Pairing of 42 active spin-½ fermions in an evenly spaced ladder of 10-fold levels: quasi-spin bounds

The model keeps five levels at ε = 0, 1, 2, 3, 4 (in model units), with room for 5, 5, 5, 5, 5 time-reversed pairs. Of the 42 spin-½ fermions, two in level 2 stay unpaired (seniority 2), and their fixed energy 2 is left out. With p_j pairs in level j, and S₊ = Σ S_j₊ creating a pair in any state,
H = 2 p₂ + 4 p₃ + 6 p₄ + 8 p₅ − G S₊S₋, G = 0.08.
Bound the lowest energy E in this sector.

Bounds are rounded outwards (lower ones down, upper ones up), and the terms that go into them to the safe side. Gaps come from the printed numbers, unless stated otherwise.

Blocking leaves Ω = 5, 3, 5, 5, 5 places for 20 pairs. The levels are quasi-spins 5/2, 3/2, 5/2, 5/2, 5/2, with S_j₊S_j₋ = p_j(Ω_j − p_j + 1). The Fermi sea p = (5, 3, 5, 5, 2) gives E ≤ 72 − 0.08·(5·1 + 3·1 + 5·1 + 5·1 + 2·4) = 69.92. The total quasi-spin is ≤ 23/2, so its Casimir gives S₊S₋ ≤ 20·4 = 80 and E ≥ 72 − 0.08·80 = 65.6. The state φ that attains 80 fills each level to 20/23, and has energy (20/23)·96 − 6.4 ≤ 77.079.

Schur complement. The state φ draws 20 of 23 places without replacement, so its energy variance is (20·3/22)·[592/23 − (96/23)²] ≤ 22.6844. Orthogonal to φ the quasi-spin is ≤ 21/2, so S₊S₋ ≤ 19·3 and H ≥ 72 − 0.08·57 = 67.44. With φ's energy rounded down, the lower root of (77.0782 − E)(67.44 − E) = 22.6844 gives E ≥ 65.483.

Two-level pieces. Write H as a sum of four pieces, each with one step of the spectrum and a share of G, so that E is at least the sum of their minima. With q pairs above level k, a piece is tridiagonal in q, for two quasi-spins that Perron–Frobenius makes maximal.
k | piece | quasi-spins | q | lowest ≥
1 | 2 q − 0.0008 S₊S₋ | 5/2, 9 | 15 to 18 | 29.9479
2 | 2 q − 0.0008 S₊S₋ | 4, 15/2 | 12 to 15 | 23.9551
3 | 2 q − 0.0208 S₊S₋ | 13/2, 5 | 7 to 10 | 13.0753
4 | 2 q − 0.0576 S₊S₋ | 9, 5/2 | 2 to 5 | 2.0306
Piece 1 has diagonal (29.948, 31.9552, 33.9656, 35.9792) and off-diagonal −0.0008·(√240, √272, √162). Shifted by −29.9479, its pivots are 0.000100, 0.471, 4.02, 6.0 > 0.
Piece 2 has diagonal (23.9552, 25.9576, 27.9632, 29.972) and off-diagonal −0.0008·(√312, √392, √270). Shifted by −23.9551, its pivots are 0.000100, 0.00570, 3.96, 6.0 > 0.
Piece 3 has diagonal (13.1472, 15.0016, 16.9392, 18.96) and off-diagonal −0.0208·(√312, √432, √330). Shifted by −13.0753, its pivots are 0.0719, 0.0489, 0.0433, 2.6 > 0.
Summing all four, E ≥ 69.008.

Barta. No off-diagonal element of H is positive, so E is at least the least local energy Hψ/ψ of any ψ > 0. With the amplitude Π x_j^p_j on each placement of the 20 pairs, Hψ/ψ = Σ 2ε_j p_j − G[20 + (Σ p_j/x_j)(Σ (Ω_j − p_j) x_j)]. For x = 1, 0.767, 0.534, 0.302, 0.0689, the five lowest of the 35 fillings p and the highest are
(5, 3, 5, 2, 5): 78 − 0.08·(20 + 97.4661·0.906) ≥ 69.335
(2, 3, 5, 5, 5): 96 − 0.08·(20 + 104.3999·3) ≥ 69.344
(5, 3, 5, 5, 2): 72 − 0.08·(20 + 63.8586·0.2067) ≥ 69.344
(5, 0, 5, 5, 5): 90 − 0.08·(20 + 103.4886·2.301) ≥ 69.349
(5, 3, 2, 5, 5): 84 − 0.08·(20 + 101.7819·1.602) ≥ 69.355
(4, 3, 5, 5, 3): 80 − 0.08·(20 + 77.3723·1.1378) ≥ 71.357
So E ≥ 69.335.

Cauchy–Schwarz. Here the hole ordering S₊S₋ = S₋S₊ + 17 does better. With weights w = 0.04921, 0.03917, 0.09691, 0.188, 0.62671 of sum 1, S₋S₊ ≤ Σ S_j₋S_j₊/w_j, so H ≥ Σ f_j(p_j) − 1.36 with convex f_j:
f₁ = −(0.08/0.04921)(p + 1)(5 − p), increments −4.877, −1.626, 1.626, 4.877, 8.128
f₂ = 2 p − (0.08/0.03917)(p + 1)(3 − p), increments −0.042, 4.042, 8.127
f₃ = 4 p − (0.08/0.09691)(p + 1)(5 − p), increments 1.523, 3.174, 4.826, 6.477, 8.128
f₄ = 6 p − (0.08/0.188)(p + 1)(5 − p), increments 4.723, 5.574, 6.426, 7.277, 8.128
f₅ = 8 p − (0.08/0.62671)(p + 1)(5 − p), increments 7.617, 7.872, 8.128, 8.383, 8.638
The 20 smallest increments end at 8.128 (next: 8.128) and give p = (4, 3, 5, 5, 3), so E ≥ −8.1285 + 6 + 20 + 30 + 22.9787 − 1.36 ≥ 69.4902.

The projected BCS state (S₁₊ + 0.76 S₂₊ + 0.51 S₃₊ + 0.27 S₄₊ + 0.047 S₅₊)²⁰|blocked⟩/20! has a squared norm of about 2.83×10⁻¹⁴, the t²⁰ coefficient of (1 + t)⁵ (1 + 0.5776 t)³ (1 + 0.2601 t)⁵ (1 + 0.0729 t)⁵ (1 + 0.002209 t)⁵. It has ⟨p⟩ ≈ 4.99, 2.99, 4.96, 4.86, 2.19 and, from unrounded values, Σ 2ε_j⟨p_j⟩ ≤ 72.56545 and ⟨S₊S₋⟩ ≥ 38.24417, so E ≤ 72.56545 − 0.08·38.24417 ≤ 69.5060. Barta's least and greatest local energies Hψ/ψ for a converged ψ > 0 (35 components, 10 ms) give 69.5042 ≤ E ≤ 69.5043, with ⟨p⟩ ≈ 4.99, 2.99, 4.96, 4.86, 2.20. That upper bound is a gain of 0.4157 on the sea, of which this projected state misses 0.41%.

The column G = 0.08 gives the gap from each lower bound above to 69.5043, as a share of that gain. The other two use their own gains, and retuned, unrounded bounds.
method | G = 0.02 | G = 0.08 | G = 0.32 | time
Casimir | 5506% | 939% | 99.99% | <1 ms
Schur | 12323% | 967% | 51% | <1 ms
two-level pieces | 102% | 119% | 13% | 0.1 s
Barta | 61% | 41% | 2.8% | 60 ms
Cauchy–Schwarz | 0.069% | 3.4% | 19% | 60 ms